Testing eight moments of two qubits

X, Y, Z are Pauli matrices. Does any state have these means?
  (a) ⟨X₁⟩ = −0.8, ⟨X₂⟩ = −1, ⟨Z₁⟩ = −0.5, ⟨Z₂⟩ = 0, ⟨X₁Z₂⟩ = −0.2, ⟨Y₁Y₂⟩ = −0.1, ⟨Z₁X₂⟩ = 0.4, ⟨Z₁Z₂⟩ = 0
  (b) ⟨X₁⟩ = −0.8, ⟨X₂⟩ = 1, ⟨Z₁⟩ = 0, ⟨Z₂⟩ = 0.6, ⟨X₁Z₂⟩ = −0.5, ⟨Y₁Y₂⟩ = 0.2, ⟨Z₁X₂⟩ = −0.1, ⟨Z₁Z₂⟩ = 0
  (c) ⟨X₁⟩ = −0.1, ⟨X₂⟩ = 0.1, ⟨Z₁⟩ = 0, ⟨Z₂⟩ = −0.2, ⟨X₁Z₂⟩ = 0.8, ⟨Y₁Y₂⟩ = −1, ⟨Z₁X₂⟩ = −0.8, ⟨Z₁Z₂⟩ = 0.6
  (d) ⟨X₁⟩ = 0, ⟨X₂⟩ = 0.6, ⟨Z₁⟩ = −0.6, ⟨Z₂⟩ = 0, ⟨X₁Z₂⟩ = 0.8, ⟨Y₁Y₂⟩ = −0.8, ⟨Z₁X₂⟩ = −1, ⟨Z₁Z₂⟩ = 0.3

(a) For A = x₁·X₂ + x₂·X₁X₂ + x₃·Z₁Z₂ + x₄·iY₂ + x₅·iZ₁Y₂ with real x, every state has ⟨A†A⟩ = xᵀMx ≥ 0. Here Mᵢⱼ is the real part of ⟨Oᵢ†Oⱼ⟩, for the operators O in A:
  M₁₁ = 1; M₁₂ = ⟨X₁⟩; M₁₃ = 0; M₁₄ = −⟨Z₂⟩; M₁₅ = −⟨Z₁Z₂⟩
  M₂₂ = 1; M₂₃ = −⟨Y₁Y₂⟩; M₂₄ = −⟨X₁Z₂⟩; M₂₅ = 0
  M₃₃ = 1; M₃₄ = ⟨Z₁X₂⟩; M₃₅ = ⟨X₂⟩
  M₄₄ = 1; M₄₅ = ⟨Z₁⟩
  M₅₅ = 1
With the given numbers, M = [[1, −0.8, 0, 0, 0], [−0.8, 1, 0.1, 0.2, 0], [0, 0.1, 1, 0.4, −1], [0, 0.2, 0.4, 1, −0.5], [0, 0, −1, −0.5, 1]]. No principal 2 × 2 minor is negative. Completing squares,
  10xᵀMx = (2/5)(5x₁ − 4x₂)² + (5/2)(−2x₃ − x₄ + 2x₅)² + (1/30)(4x₂ − 2x₃ + 15x₄)² + (1/690)(46x₂ + 19x₃)² − (151/230)x₃².

The squared forms are independent, so a negative coefficient makes xᵀMx negative for some x, and no state has these means. For example, A = X₂ + X₁X₂ − 3Z₁Z₂ − iY₂ − 3iZ₁Y₂ demands 21 + 2⟨X₁⟩ + 2⟨Z₂⟩ + 6⟨Z₁Z₂⟩ + 6⟨Y₁Y₂⟩ + 2⟨X₁Z₂⟩ + 6⟨Z₁X₂⟩ + 18⟨X₂⟩ + 6⟨Z₁⟩ ≥ 0, but 21 + 2·(−0.8) + 6·(−0.1) + 2·(−0.2) + 6·0.4 + 18·(−1) + 6·(−0.5) = −0.2.

(b) With the given numbers, M = [[1, −0.8, 0, −0.6, 0], [−0.8, 1, −0.2, 0.5, 0], [0, −0.2, 1, −0.1, 1], [−0.6, 0.5, −0.1, 1, 0], [0, 0, 1, 0, 1]]. Completing squares,
  10xᵀMx = 10(x₃ + x₅)² + (2/5)(5x₁ − 4x₂ − 3x₄)² + (1/90)(18x₂ − 10x₃ + x₄)² + (1/2070)(−16x₃ + 115x₄)² − (142/115)x₃².

No state has these means: A = X₂ + X₁X₂ + 2Z₁Z₂ − 2iZ₁Y₂ demands 10 + 2⟨X₁⟩ + 4⟨Z₁Z₂⟩ − 4⟨Y₁Y₂⟩ − 8⟨X₂⟩ ≥ 0, but 10 + 2·(−0.8) − 4·0.2 − 8 = −0.4.

(c) With the given numbers, M = [[1, −0.1, 0, 0.2, −0.6], [−0.1, 1, 1, −0.8, 0], [0, 1, 1, −0.8, 0.1], [0.2, −0.8, −0.8, 1, 0], [−0.6, 0, 0.1, 0, 1]]. Completing squares,
  10xᵀMx = (1/10)(−6x₁ + x₃ + 10x₅)² + (2/5)(x₁ − 4x₂ − 4x₃ + 5x₄)² + (1/10)(x₁ + 6x₂ + 6x₃)² + (1/590)(59x₁ + 16x₃)² − (63/118)x₃².

No state has these means: A = X₂ + 3X₁X₂ − 3Z₁Z₂ + iZ₁Y₂ demands 20 + 6⟨X₁⟩ − 2⟨Z₁Z₂⟩ + 18⟨Y₁Y₂⟩ − 6⟨X₂⟩ ≥ 0, but 20 + 6·(−0.1) − 2·0.6 + 18·(−1) − 6·0.1 = −0.4.

(d) With the given numbers, M = [[1, 0, 0, 0, −0.3], [0, 1, 0.8, −0.8, 0], [0, 0.8, 1, −1, 0.6], [0, −0.8, −1, 1, −0.6], [−0.3, 0, 0.6, −0.6, 1]]. Completing squares,
  10xᵀMx = (1/10)(10x₁ − 3x₅)² + (2/5)(5x₂ + 4x₃ − 4x₄)² + (2/5)(3x₃ − 3x₄ + 5x₅)² − (9/10)x₅².

No state has these means: A = X₂ + 4X₁X₂ − 3Z₁Z₂ + 3iY₂ + 4iZ₁Y₂ demands 51 + 8⟨X₁⟩ − 6⟨Z₂⟩ − 8⟨Z₁Z₂⟩ + 24⟨Y₁Y₂⟩ − 24⟨X₁Z₂⟩ − 18⟨Z₁X₂⟩ − 24⟨X₂⟩ + 24⟨Z₁⟩ ≥ 0, but 51 − 8·0.3 + 24·(−0.8) − 24·0.8 − 18·(−1) − 24·0.6 + 24·(−0.6) = −0.6.